A bulk exciton with Rashba coupling in both bands

In effective atomic units, H = ½p² + 0.25(σ_xp_y − σ_yp_x) + 0.1(τ_xp_y − τ_yp_x) − 1/r describes the relative motion at zero total momentum, with Pauli matrices σ and τ for the two carriers and no exchange. Enclose E, the lowest level with J_z = L_z + (σ_z + τ_z)/2 = 0, odd parity under x → −x combined with σ_xτ_x and even parity in z, in the 3D continuum.

Bounds are rounded outwards (lower ones down, upper ones up), and each ε up to which W ≥ 0 is proved is rounded down. Gaps and percentages come from the printed numbers.

The mirror parity makes the two helicities opposite, so the couplings subtract. Without the attraction, H₀ has in this sector the lowest band ½p² − √((0.15p_y)² + (0.15p_x)²). Its minimum is at |p| = 0.15, where the energy is E₀ = −0.15²/2 = −0.01125. Below, a label (m, spin) stands for its normalized projection on the mirror sector, so that m = 0 with ↑↓ has the spinor (|↑↓⟩ − |↓↑⟩)/√2.

Absorbing the coupling into a matrix gauge field costs at most (0.1225 + 0.1225)/2, so the diamagnetic inequality gives E ≥ −0.5 − 0.1225 = −0.6225. Giving 0.43p² to the attraction puts its lowest level in this sector, n = 1, at −0.5/0.86. Then the band of H₀ − 0.43p² starts at −0.15²/0.28 = −9/112. Together, E ≥ −0.6618. From above, the trial function e^(−λr) with nℓ, m, spin = 1s, 0, ↑↓ has ⟨H⟩ = 0.5λ² − λ, and λ = 1 gives E ≤ −0.5.

To prove E ≥ ε, show that H − ε has no negative eigenvalue. For a share t of the kinetic energy, write H − ε = [t(p² + λ²)/2 − 1/r] + W. The bracket is diagonal in the Sturmians, which are Coulomb functions with the common exponent λ and ⟨1/r⟩ = 1. Its entries are tλn − 1, with n = radial nodes + ℓ + 1, so only the first few are negative. If W ≥ 0, then W ≥ WP(PWP)⁻¹PW for any projector P (Aronszajn), and with P on a few Sturmians that leaves a finite matrix. For one function φ, with w = ⟨s, Wφ⟩ on each Sturmian s, the determinant changes sign, so that one negative eigenvalue is lifted, if ⟨φ, Wφ⟩ + Σw²/(tλn − 1) < 0. Sturmians left out of a table have w = 0.

Take t = 0.87, λ = 1 and ε = −0.526. Then the band of H₀ − 0.435p² starts at −0.15²/0.26 = −9/104. That is at least ε + tλ²/2 = −0.091, so W ≥ 0. For the single Sturmian φ with nℓ, m, spin = 1s, 0, ↑↓,
  Wφ = [0.13/r + 0.026 + 0.25(σ_xp_y − σ_yp_x) + 0.1(τ_xp_y − τ_yp_x)]φ.
The table has each operator's element between s and φ at λ = 1. By scaling, w is their sum with the weights 0.026, 0.25 and 0.1, plus 0.13 for s = φ.
s (nℓ, m, spin) | overlap | σ_xp_y − σ_yp_x | τ_xp_y − τ_yp_x | w | tλn − 1 | w²/(tλn − 1)
1s, 0, ↑↓ | 1 | 0 | 0 | 0.1560 | −0.13 | −0.1872
2s, 0, ↑↓ | −√2/2 | 0 | 0 | −0.01838 | 0.74 | 4.6e-4
2p, 1, ↓↓ | 0 | −1 | 1 | −0.1500 | 0.74 | 0.03041
The last column and ⟨φ, Wφ⟩ = 0.1560 add up to −3.3e-4 < 0. That lifts the bracket's only negative entry, so E ≥ −0.526.

A mixture φ = Σ c·s does better, at t = 0.87, λ = 1 and ε = −0.523. Then the band of H₀ − 0.435p² starts at −0.15²/0.26 = −9/104. That covers ε + tλ²/2 = −0.088. With ⟨X⟩ for ⟨s, Xφ⟩ at λ = 1,
  w = ⟨s, Wφ⟩ = 0.13·n·c + 0.023⟨1⟩ + 0.25⟨σ_xp_y − σ_yp_x⟩ + 0.1⟨τ_xp_y − τ_yp_x⟩.
s (nℓ, m, spin) | c | ⟨1⟩ | ⟨σ_xp_y − σ_yp_x⟩ | ⟨τ_xp_y − τ_yp_x⟩ | w | tλn − 1 | w²/(tλn − 1)
1s, 0, ↑↓ | 6 | 6.000 | −1.000 | 1.000 | 0.7680 | −0.13 | −4.537
2s, 0, ↑↓ | 0 | −4.243 | 0 | 0 | −0.09759 | 0.74 | 0.013
2p, 1, ↓↓ | 1 | 2.000 | −6.000 | 6.000 | −0.5940 | 0.74 | 0.4768
3s, 0, ↑↓ | 0 | 0 | 0.5774 | −0.5774 | 0.08661 | 1.61 | 0.0047
3p, 1, ↓↓ | 0 | −1.000 | 0 | 0 | −0.02300 | 1.61 | 3.3e-4
3d, 0, ↑↓ | 0 | 0 | −0.8165 | 0.8165 | −0.1225 | 1.61 | 0.0093
Here Σ cw = 4.014 and the last column sums to −4.033. Their total is negative, so E ≥ −0.523.

Now P takes all Sturmians with n ≤ N. The upper bound is Rayleigh–Ritz's in the same shells, with its own λ, and both are checked in interval arithmetic.
N | functions | λ | t | lower | upper | gap/binding | seconds, given λ
1 | 1 | 1 | 0.87 | −0.5258 | −0.500 | 0.051 | 0.007
2 | 3 | 1 | 0.87 | −0.522067 | −0.52178 | 5.6e-4 | 0.007
3 | 6 | 1 | 0.87 | −0.52202890 | −0.5220251 | 7.4e-6 | 0.007
5 | 15 | 1 | 0.87 | −0.52202853549 | −0.52202853521 | 5.5e-10 | 0.008
The binding energy obeys 0.51077853521 ≤ E₀ − E ≤ 0.51077853549, and relative gaps use its lower end. The earlier lower bounds fall short of the best upper one by 20% (diamagnetic inequality), 27% (shared kinetic energy), 0.78% (one-function projection) and 0.19% (mixture).

Perturbation theory from −1/2 adds −0.0225 (ℓ = 1) at second order. Its total, −0.522500, is below the best lower bound by 0.092% of the binding energy.

At N = 2 and λ = 1, a small t leaves more Sturmians with tλn < 1, and a large t makes W ≥ 0 fail sooner:
t | 1/(tλ) | W ≥ 0 is proved up to ε = | lower
0.09 | 11.1 | −0.0574 | none found
0.2 | 5.00 | −0.1141 | none found
0.5 | 2.00 | −0.2725 | −0.52276
0.87 | 1.15 | −0.5216 | −0.522067
0.93 | 1.08 | −0.6258 | −0.626

The best Ritz function's moments (uncertified), with the first trial's in brackets, are ⟨1/r⟩ ≈ 1.00 (1.00), ⟨r⟩ ≈ 1.50 (1.50), ⟨σ_xp_y − σ_yp_x⟩ ≈ −0.288 (0), ⟨τ_xp_y − τ_yp_x⟩ ≈ 0.288 (0) and ⟨σ·τ⟩ ≈ −2.84 (−3.00). The weights of ℓ = 0 and 1 are 0.9593 and 0.0405, with the rest at higher ℓ.

Other levels, bounded the same way:
sector | level | lower | upper | level − E ≥ | ≤
J_z = 0, even mirror parity, even in z | 1 | −0.61163 | −0.61162 | −0.08961 | −0.08959
J_z = 1, even in z | 1 | −0.57237 | −0.57236 | −0.05035 | −0.05033
J_z = 2, even in z | 1 | −0.23604 | −0.23603 | 0.28598 | 0.28600

Varying a factor on the coupling:
factor | E₀ | binding at least | at most
0.3 | −0.001013 | 0.50100 | 0.50101
0.7 | −0.005513 | 0.50539 | 0.50540
1 | −0.01125 | 0.51077 | 0.51078
1.4 | −0.02205 | 0.52032 | 0.52036